A sum of squares for the Ising model in a tilted field on the complete bipartite graph of 2 + 4 sites

Each site has a spin ½ with Pauli matrices X, Y, Z, and a string is a product of these. Enclose the lowest eigenvalue E₀ of
  (a) H = −2Z₁Z₃ − 2Z₁Z₄ − 2Z₁Z₅ − 2Z₁Z₆ − 2Z₂Z₃ − 2Z₂Z₄ − 2Z₂Z₅ − 2Z₂Z₆ − X₁ − X₂ − X₃ − X₄ − X₅ − X₆ − Z₁ − Z₂ − Z₃ − Z₄ − Z₅ − Z₆
  (b) H = −Z₁Z₃ − Z₁Z₄ − Z₁Z₅ − Z₁Z₆ − Z₂Z₃ − Z₂Z₄ − Z₂Z₅ − Z₂Z₆ − 3X₁ − 3X₂ − 3X₃ − 3X₄ − 3X₅ − 3X₆ − Z₁ − Z₂ − Z₃ − Z₄ − Z₅ − Z₆

Bounds are rounded outwards (lower ones down, upper ones up). Unless stated otherwise, percentages come from the rounded numbers as printed.

(a) Giving each term its own lowest eigenvalue, E₀ ≥ −28. The aim is to write the energy as a constant plus squares A†A, whose means cannot be negative. H is unchanged by the site permutations (3 4 5 6), (1 2) and (3 4). Average the ground state over the group that these generate, and write ≃ between operators that then have equal means. Then H ≃ −16Z₁Z₃ − 2X₁ − 4X₃ − 2Z₁ − 4Z₃. In A†A, two strings with real coefficients leave a cross term only if they commute, and a relative factor i reverses that. Take
  A₁ = 8 − 8Z₁Z₆ − X₁ + iY₄ + iY₆ − iZ₁Y₄ + iZ₁Y₆
    A₁†A₁ = 133 − 128Z₁Z₆ − 16X₁ − 16Z₁X₆ − 16X₆ + 2Y₁Y₄ − 2Y₁Y₆ ≃ 133 − 128Z₁Z₃ − 16X₁ − 16Z₁X₃ − 16X₃
  A₂ = 2Z₁Z₄ − 2Z₁ + iY₄ − iZ₁Y₄
    A₂†A₂ = 10 − 8Z₄ + 4Z₁X₄ − 4X₄ − 2Z₁ ≃ 10 − 8Z₃ + 4Z₁X₃ − 4X₃ − 2Z₁
Let W = A₁†A₁ + 4A₂†A₂, and compare it with the energy term by term:
operator | coefficient in W | in 8H
Z₁Z₃ | −128 | −128
X₁ | −16 | −16
X₃ | −16 + 4·(−4) = −32 | −32
Z₁ | 4·(−2) = −8 | −16
Z₃ | 4·(−8) = −32 | −32
Z₁X₃ | −16 + 4·4 = 0 | 0
1 | 133 + 4·10 = 173 | 0
So 8H ≃ W − 173 − 8Z₁. As ⟨W⟩ ≥ 0 and no string's mean exceeds 1 in size, E₀ ≥ (−173 − 8)/8 = −181/8 = −22.625.

For an upper bound, take these blocks side by side (unnormalized, with Z = 1 on ↑):
  7|↑↑↑⟩ + |↑↑↓⟩ + |↑↓↑⟩ on sites 1, 4 and 6, with ⟨X₁⟩ = 0, ⟨Z₁⟩ = 1, ⟨X₄⟩ = ⟨X₆⟩ = 14/51, ⟨Z₄⟩ = ⟨Z₆⟩ = ⟨Z₁Z₄⟩ = ⟨Z₁Z₆⟩ = 49/51
  7|↑↑↑⟩ + |↑↑↓⟩ + |↑↓↑⟩ on sites 2, 3 and 5, with ⟨X₂⟩ = 0, ⟨Z₂⟩ = 1, ⟨X₃⟩ = ⟨X₅⟩ = 14/51, ⟨Z₃⟩ = ⟨Z₅⟩ = ⟨Z₂Z₃⟩ = ⟨Z₂Z₅⟩ = 49/51
A term's mean is the product of its parts' means in the blocks. This gives ⟨H⟩ = −2·(49/51) − 2·(49/51) − 2·(49/51) − 2·(49/51) − 2·(49/51) − 2·(49/51) − 2·(49/51) − 2·(49/51) − 14/51 − 14/51 − 14/51 − 14/51 − 1 − 1 − 49/51 − 49/51 − 49/51 − 49/51 = −1138/51 ≤ −22.3137.

Hence −22.625 ≤ E₀ ≤ −22.3137, a gap of 1.4% of the trial energy's depth below the spectrum's mean (at 0). Numerically (uncertified) E₀ ≈ −22.5096, so the upper bound has 63% of the slack. Of the unrounded lower bound's slack in the ground state, in shares rounded to add up, the squares in turn hold 23%, 71%, and the leftover terms 6%.

(b) Term by term, E₀ ≥ −32. Average as before. Then H ≃ −8Z₁Z₃ − 6X₁ − 12X₃ − 2Z₁ − 4Z₃. Take
  A₁ = 7 − 3Z₂Z₃ − 5X₃ − 2Z₃ + iY₂Z₃
    A₁†A₁ = 88 − 42Z₂Z₃ − 70X₃ − 28Z₃ + 12Z₂ − 6X₂ − 10Y₂Y₃ ≃ 88 − 42Z₁Z₃ − 70X₃ − 28Z₃ + 12Z₁ − 6X₁ − 10Y₁Y₃
  A₂ = 6 − Z₂Z₆ − 5X₂ − 4Z₂ − iZ₂Y₃ − iZ₂Y₄ − iZ₂Y₅ + iZ₂Y₆
    A₂†A₂ = 82 − 12Z₂Z₆ − 60X₂ − 48Z₂ + 8Z₆ − 2X₆ + 10Y₂Y₃ + 10Y₂Y₄ + 10Y₂Y₅ − 10Y₂Y₆ + 2Y₃Y₄ + 2Y₃Y₅ − 2Y₃Y₆ + 2Y₄Y₅ − 2Y₄Y₆ − 2Y₅Y₆ ≃ 82 − 12Z₁Z₃ − 60X₁ − 48Z₁ + 8Z₃ − 2X₃ + 20Y₁Y₃
Let W = 2A₁†A₁ + A₂†A₂:
operator | in W | in 12H
Z₁Z₃ | 2·(−42) − 12 = −96 | −96
X₁ | 2·(−6) − 60 = −72 | −72
X₃ | 2·(−70) − 2 = −142 | −144
Z₁ | 2·12 − 48 = −24 | −24
Z₃ | 2·(−28) + 8 = −48 | −48
Y₁Y₃ | 2·(−10) + 20 = 0 | 0
1 | 2·88 + 82 = 258 | 0
So 12H ≃ W − 258 − 2X₃. Thus E₀ ≥ (−258 − 2)/12 = −65/3 ≥ −21.6667.

For an upper bound, take these blocks side by side:
  5|↑↑⟩ + 2|↑↓⟩ + 2|↓↑⟩ + |↓↓⟩ on sites 1 and 5, with ⟨X₁⟩ = ⟨Z₁⟩ = ⟨X₅⟩ = ⟨Z₅⟩ = 12/17, ⟨Z₁Z₅⟩ = 9/17
  6|↑↑⟩ + 3|↑↓⟩ + 2|↓↑⟩ + |↓↓⟩ on sites 2 and 3, with ⟨X₂⟩ = ⟨Z₃⟩ = 3/5, ⟨Z₂⟩ = ⟨X₃⟩ = 4/5, ⟨Z₂Z₃⟩ = 12/25
  2|↑⟩ + |↓⟩ on site 4, with ⟨X₄⟩ = 4/5, ⟨Z₄⟩ = 3/5
  2|↑⟩ + |↓⟩ on site 6, with ⟨X₆⟩ = 4/5, ⟨Z₆⟩ = 3/5
This gives ⟨H⟩ = −(12/17)·(3/5) − (12/17)·(3/5) − 9/17 − (12/17)·(3/5) − 12/25 − (4/5)·(3/5) − (4/5)·(12/17) − (4/5)·(3/5) − 3·(12/17) − 3·(3/5) − 3·(4/5) − 3·(4/5) − 3·(12/17) − 3·(4/5) − 12/17 − 4/5 − 3/5 − 3/5 − 12/17 − 3/5 = −8947/425 ≤ −21.0517.

Hence −21.6667 ≤ E₀ ≤ −21.0517, a gap of 2.9% of the trial energy's depth below the spectrum's mean (at 0). Numerically E₀ ≈ −21.2399, so the lower bound has 69% of the slack. The squares hold 34%, 57%, and the leftover terms 9%.